A ground-state bootstrap for the XY Kondo necklace

Each cell n ∈ ℤ has two spins ½, with Pauli matrices (Xₙ, Yₙ, Zₙ) and (X′ₙ, Y′ₙ, Z′ₙ), and

H = Σₙ [XₙXₙ₊₁ + YₙYₙ₊₁ + XₙX′ₙ + YₙY′ₙ + ZₙZ′ₙ].

Without a trial state, bound ⟨ZₙZ′ₙ⟩ and the energy per cell, e, in every translation-invariant ground state.

Bounds are rounded outwards (lower ones down, upper ones up). Widths and percentages come from the printed bounds.

A ground state is stationary and no local operator A can lower its energy, so ⟨[H, A]⟩ = 0 and ⟨A†[H, A]⟩ ≥ 0. For example,

[H, Xₙ] = 2i(YₙZ′ₙ − ZₙY′ₙ − Yₙ₋₁Zₙ − ZₙYₙ₊₁),
[H, Zₙ] = 2i(XₙY′ₙ − YₙX′ₙ − Xₙ₋₁Yₙ + Yₙ₋₁Xₙ + XₙYₙ₊₁ − YₙXₙ₊₁),
[H, X′ₙ] = 2i(−YₙZ′ₙ + ZₙY′ₙ),
[H, Z′ₙ] = 2i(−XₙY′ₙ + YₙX′ₙ).

A semidefinite program over locally translation-invariant density matrices on five spins (ordered 1, 1′, 2, …) gives only ⟨ZₙZ′ₙ⟩ ≥ −1. Each line adds one equation, or the real part of one inequality, rescaled and with its strings translated to the origin. It was picked for its gain and brevity, from up to 12 violated ones tried at that step. Its value at the previous optimum and the program's new bound follow.
- A = 2Z′₁ − iY₁X′₁: ⟨5X₁X′₁ + 5Y₁Y′₁ − 4Z₁Z′₁ + 2X₁X₂⟩ ≤ −4 (was 4.00), and still ⟨ZₙZ′ₙ⟩ ≥ −1.
- A = Y′₁X₂Z′₂: ⟨Y′₁Y₂ − Y′₁Y′₂ + X₁Z′₁X₂Z′₂ − Y₁Y′₁Z₂Z′₂ − Z₁X′₁X₂Z′₂ − Y′₁Z₂Z′₂Y₃⟩ = 0 (was −0.84), and now ⟨ZₙZ′ₙ⟩ ≥ −0.974.
- A = Z′₁ − iY₁X′₁: ⟨X₁X′₁ + Y₁Y′₁ − Z₁Z′₁ + X₁X₂⟩ ≤ −1 (was −0.62), and now ⟨ZₙZ′ₙ⟩ ≥ −0.964.
- A = X′₁Y₂Z′₂: ⟨X′₁X₂ − X′₁X′₂ − X₁X′₁Z₂Z′₂ + Y₁Z′₁Y₂Z′₂ − Z₁Y′₁Y₂Z′₂ − X′₁Z₂Z′₂X₃⟩ = 0 (was −0.88), and now ⟨ZₙZ′ₙ⟩ ≥ −0.941.

Starting afresh from ⟨ZₙZ′ₙ⟩ ≤ 1:
- A = Y₁ − Y′₁ + iX₁Z′₁: ⟨5X₁X′₁ − 4Y₁Y′₁ + 5Z₁Z′₁ + 2X₁X₂ + 2Y₁Y₂⟩ ≤ −4 (was 5.00), and still ⟨ZₙZ′ₙ⟩ ≤ 1.
- A = 2X′₁ + iY₁Z′₁: ⟨4X₁X′₁ − 5Y₁Y′₁ − 5Z₁Z′₁ − 2X₁X₂⟩ ≥ 4 (was −14.00), and now ⟨ZₙZ′ₙ⟩ ≤ −0.297.
- A = 2Y′₁ − iX₁Z′₁: ⟨5X₁X′₁ − 4Y₁Y′₁ + 5Z₁Z′₁ + 2Y₁Y₂⟩ ≤ −4 (was −2.58), and now ⟨ZₙZ′ₙ⟩ ≤ −0.428.
- A = X₁Z′₁Y₂: ⟨Z₁Z′₁ + Y′₁Y₂ − Z′₁Z₂ − Y₁Y₂ + X₁Z′₁X₂Z′₂ − X₁Z′₁Z₂X′₂ − X₁Z′₁Z₂X₃ + Y₁Z₂Z′₂Y₃⟩ = 0 (was 1.10), and now ⟨ZₙZ′ₙ⟩ ≤ −0.442.

Starting afresh from e ≤ 2.285:
- A = 2Z₁ − Z′₁ + 2iY₁X′₁: ⟨13X₁X′₁ + 13Y₁Y′₁ − 12Z₁Z′₁ + 8X′₁X₂ + 16X₁X₂ + 8Y₁Y₂ + 8X₁X′₂⟩ ≤ −12 (was 38.65), and now e ≤ 1.221.
- A = X₁ − X′₁ − iY₁Z′₁: ⟨4X₁X′₁ − 5Y₁Y′₁ − 5Z₁Z′₁ − 2X₁X₂ − 2Y₁Y₂⟩ ≥ 4 (was −9.76), and now e ≤ 1.001.
- A = 2Y′₁ − iX₁Z′₁: ⟨5X₁X′₁ − 4Y₁Y′₁ + 5Z₁Z′₁ + 2Y₁Y₂⟩ ≤ −4 (was 14.00), and now e ≤ −1.512.

The state may be averaged over complex conjugation and over the Pauli strings that commute with H, which settles many equations. With the remaining ones that fit the window (for single strings A within it), and the inequalities of all A on k adjacent spins, the bounds are as follows. Widths are those of e, relative to the estimate |e| ≈ 3.24889 from the trial state below.

spins | k | equations | ⟨ZₙZ′ₙ⟩ | e | width / |e| | time
3 | 1 | 0 | −1 to 0.334 | −3.494 to 0.001 | 108% | 0.06 s
4 | 1 | 0 | −1 to 0.334 | −3.494 to 0.001 | 108% | 0.06 s
5 | 3 | 12 | −0.930 to −0.727 | −3.300 to −3.077 | 6.9% | 0.4 s
6 | 3 | 36 | −0.930 to −0.739 | −3.300 to −3.088 | 6.5% | 3 s

A matrix-product state of bond dimension 32 has ⟨ZₙZ′ₙ⟩ = −0.8805 and proves e ≤ −3.24889. On six spins:

conditions | ⟨ZₙZ′ₙ⟩
equations only | −0.972 to 1
equations, k = 1 | −0.972 to 0.334
equations, k = 2 | −0.930 to −0.655
equations, k = 3 | −0.930 to −0.739
e ≤ −3.24889 only | −0.943 to −0.701
equations, k = 3, e ≤ −3.24889 | −0.889 to −0.801

The interval from commutators, of width 0.191, is 1.3 times narrower than the one from the trial energy, of width 0.242. On six spins positivity alone gives e ≥ −3.300, and commutators add nothing to these digits. Without a trial state, the best bounds are −0.930 ≤ ⟨ZₙZ′ₙ⟩ ≤ −0.739 and −3.300 ≤ e ≤ −3.088. They come from the first table's row for six spins. The programs' certificates are not printed.